Delsarte–Yudin and Cohn–Woo three-point bounds for 25 particles on the sphere S³ with the Riesz repulsion 1/r^(3/2)

N = 25 classical particles lie on the unit sphere in ℝ⁴, and r is the chord between two. The energy E sums 1/r^(3/2) over all 300 pairs, and E₀ is its minimum.

Bounds are rounded outwards (lower ones down, upper ones up). The percentages that pairs and triples leave or close come from the printed bounds, and shares of the slack are rounded so that they add up.

With t = x·y = 1 − r²/2, a pair has f(t) = 1/(2 − 2t)^(3/4). The zonal polynomials of S³ are P₁ = t, P₂ = (4t² − 1)/3, P₃ = 2t³ − t, P₄ = (16t⁴ − 12t² + 1)/5, P₅ = (16t⁵ − 16t³ + 3t)/3, P₆ = (64t⁶ − 80t⁴ + 24t² − 1)/7, … By the addition theorem, each structure factor S_k = 1 + (2/25) Σ_pairs P_k(t) is a sum of squares. For h = Σ c_k P_k,
E = 312.5 c₀ − 12.5 h(1) + Σ_pairs (f − h) + 12.5 Σ_(k≥1) c_k S_k,
so E₀ ≥ 312.5 c₀ − 12.5 h(1) if h ≤ f and c₁, c₂, … ≥ 0.

Where should h touch f? The uniform moments are ⟨t^j⟩ = 0, 1/4, 0, 1/8, 0, 5/64, … If S₁ to S_m vanished, a particle's 24 partners would have Σ t^j = 25⟨t^j⟩ − 1 = −1, 21/4, −1, 17/8, −1, 61/64, … up to j = m. Rule m, the Gauss or Radau quadrature for these sums, puts w partners at each root t of a polynomial. As f's derivatives are nonnegative, its Hermite interpolant there is an h ≤ f. Each has c_k ≥ 0, and proves E₀ ≥ 12.5 Σ w f. The last column is the rule's own 1 + Σ w P_(m+1)(t), which no real configuration can make negative. All entries are calculated from the unrounded t and w.
m | polynomial | t (w) | f(t) | lower bound | S_(m+1)
1 | 24t + 1 | −1/24 (24) | 0.5767 | 173.0 | −6.9
2 | (t + 1)(92t − 17) | −1 (4.59), 0.185 (19.41) | 0.3536, 0.6931 | 188.4 | −6.9
3 | 80t² + 12t − 17 | −0.542 (11.14), 0.392 (12.86) | 0.4297, 0.8636 | 198.64 | −2.8
4 | (t + 1)(102t² − 10t − 17) | −1 (1.45), −0.362 (12.08), 0.460 (10.48) | 0.3536, 0.4716, 0.9442 | 201.22 | −1.6
5 | 22t³ + 12t² − 7t − 2 | −0.801 (3.8), −0.233 (10.85), 0.488 (9.35) | 0.3825, 0.5083, 0.9825 | 201.948 | 1.6
At m = 6, the rule has a root outside (−1, 1). Rule 5 has S₇ = 4.1, S₈ = −0.13, S₉ = −0.87, S₁₀ = 1.5, S₁₁ = 0.92. Imposing S_k ≥ 0 up to k = 20 gives 202.011.

For an explicit h of degree 5, round the nodes to −0.8, −0.8, −0.2, −0.2, 0.5, 0.5 (doubled where h is tangent). Calculated unrounded and shown to 5 decimals, f's divided differences are
order 0: 0.38262, 0.38262, 0.51861, 0.51861, 1, 1
order 1: 0.15943, 0.22664, 0.32413, 0.6877, 1.5
order 2: 0.11203, 0.16248, 0.51938, 1.16043
order 3: 0.08409, 0.27454, 0.91578
order 4: 0.1465, 0.49327
order 5: 0.26674
h = 0.38262 + 0.15943(t + 0.8) + 0.11203(t + 0.8)² + 0.08409(t + 0.8)²(t + 0.2) + 0.1465(t + 0.8)²(t + 0.2)² + 0.26674(t + 0.8)²(t + 0.2)²(t − 0.5)
= 0.59296 + 0.43043t + 0.36608t² + 0.46245t³ + 0.54661t⁴ + 0.26674t⁵
= 0.75281 + 0.74501 P₁ + 0.58203 P₂ + 0.36459 P₃ + 0.17082 P₄ + 0.05001 P₅.
Here f − h = (t + 0.8)²(t + 0.2)²(t − 0.5)² f⁽⁶⁾(ξ)/720 ≥ 0, h(1) = 2.66527 and E₀ ≥ 201.93.

Could real particles follow rule 5? Call its shells A, B, C. The polynomials ℓ_a = Σ ℓ_ak P_k that are 1 on shell a and 0 on the others are 0.1863 − 0.3487 P₁ + 1.0235 P₂, 0.3441 − 0.7639 P₁ − 1.8309 P₂, 0.4696 + 1.1126 P₁ + 0.8074 P₂. Sums of their products would be uniform averages, so a pair in shell c, at t, would carry 25 Σ ℓ_ak ℓ_bk P_k(t)/n_k − ℓ_a(1)δ_bc − ℓ_b(1)δ_ac triangles with the other sides a and b, where n_k = 1, 4, 9 counts harmonics. The table uses the unrounded t and ℓ, and takes each triangle on one of its sides.
ab on c | Gram determinant | count
AA on A | −1.953 | 0.056
AB on A | −0.636 | −0.198
AC on A | 0.105 | 2.938
BB on A | 0.164 | 4.9
BC on A | 0.248 | 6.151
CC on A | −0.5 | 0.262
BB on B | 0.813 | 4.181
BC on B | 0.706 | 3.958
CC on B | 0.359 | 3.242
CC on C | 0.518 | 4.483
The count is negative for AB on A. The count is positive, although a negative determinant forbids the triangle, for AA on A and CC on A.

For three distinct particles x, y, z let u = x·y, v = x·z, p = y·z − uv and q = (1 − u²)(1 − v²). The zonal polynomials of the azimuths about x become Q₀ = 1, Q₁ = p, Q₂ = (3p² − q)/2, Q₃ = (5p³ − 3pq)/2, Q₄ = (35p⁴ − 30p²q + 3q²)/8, Q₅ = (63p⁵ − 70p³q + 15pq²)/8, … Averaged over triples, M_k[i, j] = 23⟨u^i v^j Q_k⟩ + ⟨u^(i+j) (1 − u²)^k⟩ is positive semidefinite, by the same addition theorem, and the Gram determinant requires q ≥ p². A semidefinite program adds this up to total degree D, and interval arithmetic verifies its bound.
D | moments | nearest shells t (w) with w > 0.06, uncertified | lower bound | seconds
10 | 66 | −0.84 (2.7), −0.46 (4.2), −0.16 (7.9), 0.49 (7.9), 0.52 (1.2) | 202.030 | 0.3
12 | 101 | …, −0.27 (2.4), −0.18 (6.4), 0.16 (0.6), 0.48 (7), 0.55 (2) | 202.098 | 0.9
14 | 146 | …, −0.61 (2.3), −0.32 (4.9), −0.13 (5.4), 0.39 (2.2), 0.51 (7.1) | 202.137 | 7.1
16 | 203 | …, −0.43 (3), −0.21 (6.6), −0.001 (1.6), 0.43 (4.6), 0.54 (4.6) | 202.183 | 37

The best of 1000 numerical descents has, numerically, 6 kinds of site (6 + 6 + 6 + 3 + 2 + 2), with t from −0.914 to 0.603. Its verified energy gives 202.183 ≤ E₀ ≤ 202.315. Random positions average 258.89, so the correlation energy (the amount that the upper bound saves) is 56.58. Pairs alone leave 0.54% of the correlation energy. Triples close 6.3% of that at D = 10, 28.6% at D = 12, 41.4% at D = 14 and 56.6% at D = 16, leaving 0.23%.

At D = 14 the gain over pairs (uncertified) falls to 88% without M₀, 6% without M₁, 42% without M₂, 66% without M₃ and 93% without M₅. It stays above 95% without any one of q ≥ p² and M₄. These tests don't cover the other constraints. At D = 16, S₁ to S₉ are 0, 0.00080, 0, 0.0037, 0.0074, 2.2, 2.8, 0.39, 0.17 in the relaxed optimum (where 0 means under 10⁻⁴) and 7.8×10⁻⁸, 3.0×10⁻⁵, 0.0013, 0.0065, 0.089, 2.2, 2.8, 0.22, 0.30 in the trial. On the trial, the certificate's slack comes from penalized triangles (33%), M₄ (25%), M₃ (19%), M₅ (7%), M₂ (6%) and smaller terms (10%). No pair's slack can exceed the gap, so interval bounds on it show that a ground state has every r ≥ 0.39.